Ground-state energy of a 2:1 mixture of point ions with Z = 1 and 5 in 2 dimensions

Classical point ions of the species P and Q, with charges Z = 1 and 5, fill a plane in the proportions 2:1. The pair energy is Z_i Z_j/r. A rigid background of charge density −1 neutralizes them, so a formula unit takes the area 7. Bound E₀, the infimum of the energy per formula unit P₂Q over all periodic arrangements, with any cell.

Bounds are rounded outwards (lower ones down, upper ones up). Gaps and other differences come from the printed bounds.

Write 1/r = ∫ exp(−τr²) dτ/√(πτ). Each Gaussian is nonnegative and so is its transform, so it contributes at least the larger of 0 and ½[7π/τ − 27], from the mean density and ΣZ² = 27, before the background removes the first term. They cross at τ = (7/27)π. Integrating gives Onsager's smearing bound, E₀ ≥ −2 × 27 × √(7/27) ≥ −27.50.

Neutral crystals can coexist as thick slabs, and their energies add. The table gives Ewald energies per particle. It has the pure crystals and the best compounds tried (overall or for this composition), whose free parameters are tuned within a range.
formula | structure type | if unmixed | change | value, at most
P | triangular | – | – | −1.960515
Q | triangular | – | – | −21.919232
PQ | checkerboard | −11.939874 | −0.059 | −11.998653
PQ₂ | double rows (b/a = 3.73) | −15.266326 | −0.040 | −15.306371
P₂Q | double rows (b/a = 2.52) | −8.613421 | −0.063 | −8.676345
P₂Q | centred honeycomb | −8.613421 | −0.045 | −8.658044
P₂Q | snub square | −8.613421 | 0.12 | −8.491823
P₄Q | squares in squares | −5.952258 | −0.047 | −5.999213
P₆Q | triangles in triangles | −4.811760 | −0.019 | −4.830337
The lowest combination with the right composition is P₂Q, with E ≤ −26.0290. Here P₂Q is c2mm with a = 2.356 and b/a = 2.522, P at (0, 0.286), Q at (0, 0).

More generally, replace each pair energy by a smooth h_ij(r) that is no larger. If the matrix of Fourier transforms ĥ_ij(k) is positive semidefinite, the sum of h over all pairs and self-pairs is a sum of squares over k, so keeping k = 0 alone gives E₀ ≥ [Σ n_i n_j ∫(h_ij − v_ij)/7 − Σ n_i h_ii(0)]/2, where n = 2, 1 and v_ij is the true pair energy. A semidefinite program takes h_ij as a Gaussian-smoothed pair energy plus a polynomial in r² times a Gaussian, and interval arithmetic verifies it. Its dual is the relaxed optimum, a set of neighbour shells (uncertified, and counted only above 0.02 neighbours) that no crystal need have. The table has the nearest shell of each kind of pair. Gaps are relative to the size of the upper bound.
method | P around P | Q around P | Q around Q | lower bound | gap | seconds (per Gaussian width)
Gaussians | – | – | – | −27.50 | 5.7% | –
degree 3 | 1.99 at 1.16 | 3.29 at 1.78 | 6.78 at 2.70 | −26.0911 | 0.24% | 0.5
degree 7 | 1.41 at 1.17 | 3.33 at 1.74 | 2.36 at 2.45 | −26.0455 | 0.063% | 0.7
degree 15 | 1.45 at 1.18 | 3.27 at 1.74 | 2.02 at 2.41 | −26.0392 | 0.039% | 1.6
degree 25 | 1.44 at 1.18 | 3.27 at 1.74 | 2.01 at 2.40 | −26.0391 | 0.039% | 4.4
So −26.0391 ≤ E₀ ≤ −26.0290. For comparison, P₂Q has 2 P around P at 1.25, 1 Q around P at 1.70 and 2 Q around Q at 2.36.

Do the species mix? For one species with Z = 1 at density 1, the same method proves an energy ε of at least −1.9605158 per particle. By scaling, a fully separated state, whatever its crystals, has E ≥ Σ n Z^(3/2) ε ≥ −25.8403, and the pure crystals above give E ≤ −25.8402. The combination above is lower, so mixing saves between 0.1887 and 0.1989 per formula unit.